E⊗e Jahn–Teller model: bounds on ⟨b†b⟩

A doublet (σz = ±1, σ₊ = σ₋† = |↑⟩⟨↓|) couples to the two circular components a and b of an untruncated vibration. In units of a's quantum,
H = a†a + b†b + 1.5(aσ₊ + a†σ₋) + 1.5(b†σ₊ + bσ₋).
Enclose ⟨b†b⟩ in the lowest of the states that H connects to |0,0,↑⟩ (no quanta in a, none in b).

Bounds are rounded outwards (lower ones down, upper ones up), and pivots are rounded down. Widths come from the printed numbers.

bσ₋ annihilates |0,0,↑⟩, and a†σ₋ and b†σ₊ alternately generate |0,0,↑⟩, |1,0,↓⟩, |1,1,↑⟩, |2,1,↓⟩, |2,2,↑⟩, …. In this chain d(n) = ⟨n|H|n⟩ and β(n) = ⟨n−1|H|n⟩², counting sites from 0.
|j,j,↑⟩: d(2j) = j + j = 2j, β(2j) = 2.25j.
|j+1,j,↓⟩: d(2j+1) = (j+1) + j = 2j + 1, β(2j+1) = 2.25(j+1).
Thus d = 0, 1, 2, 3, 4, 5, 6, 7, … and β = 0, 2.25, 2.25, 4.5, 4.5, 6.75, 6.75, 9, ….

The lowest state is a trial state for H + εb†b, whose lowest level therefore obeys E(ε) ≤ E(0) + ε⟨b†b⟩. So E(0) is needed from above, and E(±ε) from below. The state ψ = (99, −100, 68, −42, 21, −10, 4, −1) has Σψ² = 26747 and Σdψ² = 10000 + 9248 + 5292 + 1764 + 500 + 96 + 7 = 26907, and the links subtract 2(9900√2.25 + 6800√2.25 + 2856√4.5 + 882√4.5 + 210√6.75 + 40√6.75 + 4√9) ≥ 67282, so ⟨H⟩ ≤ (26907 − 67282)/26747 ≤ −1.5095. Its own value of b†b, (4624 + 1764 + 882 + 200 + 48 + 3)/26747 ≈ 0.281, is no bound.

For ε = 0.05, d(2j) = 2.05j and d(2j+1) = 2.05j + 1. For any weight q > 0, a link can lower the energy by at most qψ(n)² + (β/q)ψ(n−1)², by a completed square. So H ≥ diag R, with R(n) = d(n) − q(n) − β(n+1)/q(n+1) and q(0) = 0. The weights q(2j) = 1.5j and q(2j+1) = 1.5(j+1) give
R(2j) = 2.05j − 1.5j − 1.5 = 0.55j − 1.5,
R(2j+1) = 2.05j + 1 − 1.5(j+1) − 1.5 = 0.55j − 2.
Beyond site 7, R(n) ≥ R(9) = 0.2 ≥ x = −1.4964, so there the pivots of H − x, eliminated inwards by p(n) = d(n) − x − β(n+1)/p(n+1), are at least q(n). From q(8) = 6, rounding down:
p(7): 8.6464 − 9/6 → 7.1464
p(6): 7.6464 − 9/7.1464 → 6.387
p(5): 6.5964 − 6.75/6.387 → 5.5395
p(4): 5.5964 − 6.75/5.5395 → 4.3778
p(3): 4.5464 − 4.5/4.3778 → 3.5184
p(2): 3.5464 − 4.5/3.5184 → 2.2674
p(1): 2.4964 − 2.25/2.2674 → 1.504
p(0): 1.4964 − 2.25/1.504 → 0.0003
All are positive, so E(0.05) ≥ −1.4964.

For ε = −0.05, d(2j) = 1.95j and d(2j+1) = 1.95j + 1. The same q gives R(2j) = 0.45j − 1.5 and R(2j+1) = 0.45j − 2. Beyond site 7, R(n) ≥ R(9) = −0.2 ≥ x = −1.5243, and from q(8) = 6:
p(7): 8.3743 − 9/6 → 6.8743
p(6): 7.3743 − 9/6.8743 → 6.065
p(5): 6.4243 − 6.75/6.065 → 5.3113
p(4): 5.4243 − 6.75/5.3113 → 4.1534
p(3): 4.4743 − 4.5/4.1534 → 3.3908
p(2): 3.4743 − 4.5/3.3908 → 2.1471
p(1): 2.5243 − 2.25/2.1471 → 1.4763
p(0): 1.5243 − 2.25/1.4763 → 0.0002
So E(−0.05) ≥ −1.5243.

Hence ⟨b†b⟩ ≥ (−1.4964 + 1.5095)/0.05 = 0.262 and ⟨b†b⟩ ≤ (−1.5095 + 1.5243)/0.05 = 0.296. With more digits in the energies, and ⟨b†b⟩ ≈ 0.279 as the scale:
last site kept | ε | lower | upper | width/⟨b†b⟩
3 | ±0.1 | −0.58 | 1.16 | 6.2
3 | ±0.01 | −8.3 | 8.9 | 62
3 | ±0.001 | −85 | 86 | 613
7 | ±0.1 | 0.260 | 0.301 | 0.15
7 | ±0.01 | 0.263 | 0.296 | 0.12
7 | ±0.001 | 0.14 | 0.42 | 1.0
13 | ±0.1 | 0.261 | 0.299 | 0.14
13 | ±0.01 | 0.2772 | 0.2810 | 0.014
13 | ±0.001 | 0.27892 | 0.27930 | 0.0014

The curvature −E″(0) ≈ 0.37 adds about 0.37|ε| to the width at small ε, while errors in the energies are divided by |ε|. From the row with last site 13 and ε = ±0.001, 0.27892 ≤ ⟨b†b⟩ ≤ 0.27930.